Ground-state positivity for a compass model on a graph of five sites and five bonds

Each site has a spin ½ with Pauli matrices X, Y, Z, and a string is a product of these. Without a trial state, bound ⟨O⟩ from below in every ground state, for
  (a) H = −2X₁X₂ − 2Y₂Y₃ − Z₂Z₄ − X₂X₅ − Y₄Y₅
    O = X₁X₂
  (b) H = X₁X₂ + Z₂Z₃ + X₂X₄ + Y₂Y₅ + Z₄Z₅
    O = −X₂X₄
  (c) H = −X₁X₂ − Z₂Z₃ − 3Z₂Z₄ − 3Y₂Y₅ − 2X₄X₅
    O = Y₂Y₅
  (d) H = −Z₁Z₂ − Y₂Y₃ − X₂X₄ − X₂X₅ − Z₄Z₅
    O = Y₂Y₃

Lower bounds are rounded down. Percentages come from the rounded numbers as printed.

(a) No operator A can lower a ground state's energy E₀, so ⟨A†[H, A]⟩ = ⟨A†(H − E₀)A⟩ ≥ 0. Write Re for the Hermitian part. Squares have nonnegative means in any state. Take
  A₁ = 3Z₁ − 2iY₁X₂
    [H, A₁] = 12iY₁X₂ − 8Z₁ + 8Y₁Z₂Y₃ − 4Y₁Y₂Z₄
    Re(A₁†[H, A₁]) = −48 + 52X₁X₂ + 16Y₂Y₃ + 8Z₂Z₄
  A₂ = 8X₁X₂ − 6Y₂Y₃ − 4Z₂Z₄ − 10iX₁Z₂Y₃ + 5iX₁Y₂Z₄
    A₂†A₂ = 241 − 160Y₂Y₃ − 80Z₂Z₄ − 160X₁X₂
Let W = 10Re(A₁†[H, A₁]) + A₂†A₂, and compare it with O term by term:
operator | coefficient in W | in 360·O
X₁X₂ | 10·52 − 160 = 360 | 360
Y₂Y₃ | 10·16 − 160 = 0 | 0
Z₂Z₄ | 10·8 − 80 = 0 | 0
1 | 10·(−48) + 241 = −239 | 0
So 360·O = W + 239. As ⟨W⟩ ≥ 0, ⟨O⟩ ≥ 239/360 ≥ 0.6638.

Numerically (uncertified) the least mean is 0.745, of which the bound proves 89%.

(b) A commutator with H has mean 0 in any eigenstate. Take
  A₁ = Y₂X₄ − 2X₁Y₂ − 3iZ₂Z₄Z₅
    [H, A₁] = −2iX₁Z₂X₄ − 2iZ₂ − 6X₁Y₂Z₄Z₅ − 2iX₂Z₃X₄ + 4iX₁X₂Z₃ + 2iY₂Y₄Z₅
    Re(A₁†[H, A₁]) = −20X₁X₂ + 4X₂X₄ − 10Z₂Z₃ + 8X₁Z₂Z₃X₄ − 6Y₂Z₃Y₄Z₅ + 16Z₄Z₅
  A₂ = 5Z₄ + 2iX₂Y₄
    [H, A₂] = −4Y₂Z₃Y₄ − 10iX₂Y₄ − 4Z₄ + 4Z₂Y₄Y₅ + 4X₂X₄Z₅
    Re(A₂†[H, A₂]) = −40 − 8Z₂Z₃ − 58X₂X₄ − 8Y₂Y₅ − 8Z₄Z₅
  A₃ = 4X₂X₄ − Z₂Z₃ − Y₂Y₅ + 2X₁X₄ − 4iY₂Z₃X₄ + 2iZ₂X₄Y₅
    A₃†A₃ = 42 + 16X₁X₂ + 32Z₂Z₃ + 16Y₂Y₅ − 4X₁Z₂Z₃X₄ + 12X₂X₄ − 4X₁Y₂X₄Y₅
  i[H, Y₂Z₃X₄]/2 = −X₁Z₂Z₃X₄ + X₂X₄ − Z₂Z₃ − Y₂Z₃Y₄Z₅, whose mean is 0
  i[H, Z₂X₄Y₅]/2 = X₁Y₂X₄Y₅ + Y₂Y₅ − X₂X₄, whose mean is 0
  i[H, X₂Y₄Z₅]/2 = −Y₂Z₃Y₄Z₅ − Z₄Z₅ + X₂X₄, whose mean is 0
Let W = 4Re(A₁†[H, A₁]) + 13Re(A₂†[H, A₂]) + 5A₃†A₃ + 16(i[H, Y₂Z₃X₄]/2) + 20(i[H, Z₂X₄Y₅]/2) − 40(i[H, X₂Y₄Z₅]/2):
operator | in W | in 722·O
X₂X₄ | 4·4 + 13·(−58) + 5·12 + 16 + 20·(−1) − 40 = −722 | −722
X₁X₂ | 4·(−20) + 5·16 = 0 | 0
Z₂Z₃ | 4·(−10) + 13·(−8) + 5·32 + 16·(−1) = 0 | 0
X₁Z₂Z₃X₄ | 4·8 + 5·(−4) + 16·(−1) = −4 | 0
Y₂Z₃Y₄Z₅ | 4·(−6) + 16·(−1) − 40·(−1) = 0 | 0
Z₄Z₅ | 4·16 + 13·(−8) − 40·(−1) = 0 | 0
Y₂Y₅ | 13·(−8) + 5·16 + 20 = −4 | 0
X₁Y₂X₄Y₅ | 5·(−4) + 20 = 0 | 0
1 | 13·(−40) + 5·42 = −310 | 0
So 722·O = W + 310 + 4X₁Z₂Z₃X₄ + 4Y₂Y₅. As ⟨W⟩ ≥ 0 and no string's mean exceeds 1 in size, ⟨O⟩ ≥ (310 − 4 − 4)/722 = 151/361 ≥ 0.4182.

Numerically the least mean is 0.542, of which the bound proves 77%.

(c) Take
  A₁ = 2Z₅ + iY₂X₅ − iX₄Y₅
    [H, A₁] = 2X₁Z₂X₅ − 2X₂Z₃X₅ − 6X₂Z₄X₅ − 6Z₂Y₄Y₅ − 12iY₂X₅ − 10Z₅ + 8iX₄Y₅
    Re(A₁†[H, A₁]) = −40 + 2X₁X₂ + 2Z₂Z₃ + 12Z₂Z₄ + 34Y₂Y₅ + 26X₄X₅ + 2X₁Z₂X₄Z₅ − 2X₂Z₃X₄Z₅
  A₂ = 3 − 3X₁X₂ − 3Z₂Z₃ + 2iY₂X₄Z₅
    A₂†A₂ = 31 − 18X₁X₂ − 18Z₂Z₃ + 12X₁Z₂X₄Z₅ − 12X₂Z₃X₄Z₅
  i[H, X₁Z₂Y₅]/2 = −Y₂Y₅ + 3X₁X₂ + 2X₁Z₂X₄Z₅, whose mean is 0
  i[H, X₂Z₃Y₅]/2 = Y₂Y₅ + 3Y₂Z₃Z₄Y₅ − 3Z₂Z₃ + 2X₂Z₃X₄Z₅, whose mean is 0
  i[H, X₂Z₄Y₅]/2 = Y₂Z₃Z₄Y₅ + 3Y₂Y₅ − 3Z₂Z₄, whose mean is 0
  i[H, Y₂X₄Z₅]/2 = X₁Z₂X₄Z₅ − X₂Z₃X₄Z₅ + 3X₄X₅ − 2Y₂Y₅, whose mean is 0
Let W = 3Re(A₁†[H, A₁]) + A₂†A₂ + 4(i[H, X₁Z₂Y₅]/2) − 4(i[H, X₂Z₃Y₅]/2) + 12(i[H, X₂Z₄Y₅]/2) − 26(i[H, Y₂X₄Z₅]/2):
operator | in W | in 182·O
Y₂Y₅ | 3·34 + 4·(−1) − 4 + 12·3 − 26·(−2) = 182 | 182
X₁X₂ | 3·2 − 18 + 4·3 = 0 | 0
Z₂Z₃ | 3·2 − 18 − 4·(−3) = 0 | 0
Z₂Z₄ | 3·12 + 12·(−3) = 0 | 0
X₄X₅ | 3·26 − 26·3 = 0 | 0
X₁Z₂X₄Z₅ | 3·2 + 12 + 4·2 − 26 = 0 | 0
X₂Z₃X₄Z₅ | 3·(−2) − 12 − 4·2 − 26·(−1) = 0 | 0
Y₂Z₃Z₄Y₅ | −4·3 + 12 = 0 | 0
1 | 3·(−40) + 31 = −89 | 0
So 182·O = W + 89. Thus ⟨O⟩ ≥ 89/182 ≥ 0.4890.

Numerically the least mean is 0.528, of which the bound proves 93%.

(d) Take
  A₁ = 5X₂ − 2iZ₂Y₃ + 2iZ₁Y₂
    [H, A₁] = −10iZ₁Y₂ − 8X₂ + 10iZ₂Y₃ + 4Y₂Y₃X₄ + 4Z₁Z₂X₄ + 4Y₂Y₃X₅ + 4Z₁Z₂X₅
    Re(A₁†[H, A₁]) = −80 + 66Z₁Z₂ + 66Y₂Y₃ + 16X₂X₄ + 16X₂X₅
  A₂ = 4 − 10Y₂Y₃ + 5iZ₁X₂Y₃ − 4iZ₂Y₃X₄ − 4iZ₂Y₃X₅
    A₂†A₂ = 173 − 80Y₂Y₃ − 100Z₁Z₂ − 80X₂X₄ − 80X₂X₅ + 32X₄X₅
  i[H, Z₁X₂Y₃]/2 = Y₂Y₃ − Z₁Z₂, whose mean is 0
Let W = 5Re(A₁†[H, A₁]) + A₂†A₂ + 230(i[H, Z₁X₂Y₃]/2):
operator | in W | in 480·O
Y₂Y₃ | 5·66 − 80 + 230 = 480 | 480
Z₁Z₂ | 5·66 − 100 + 230·(−1) = 0 | 0
X₂X₄ | 5·16 − 80 = 0 | 0
X₂X₅ | 5·16 − 80 = 0 | 0
X₄X₅ | 32 | 0
1 | 5·(−80) + 173 = −227 | 0
So 480·O = W + 227 − 32X₄X₅. Thus ⟨O⟩ ≥ (227 − 32)/480 = 13/32 ≥ 0.4062.

Numerically the least mean is 0.545, of which the bound proves 75%.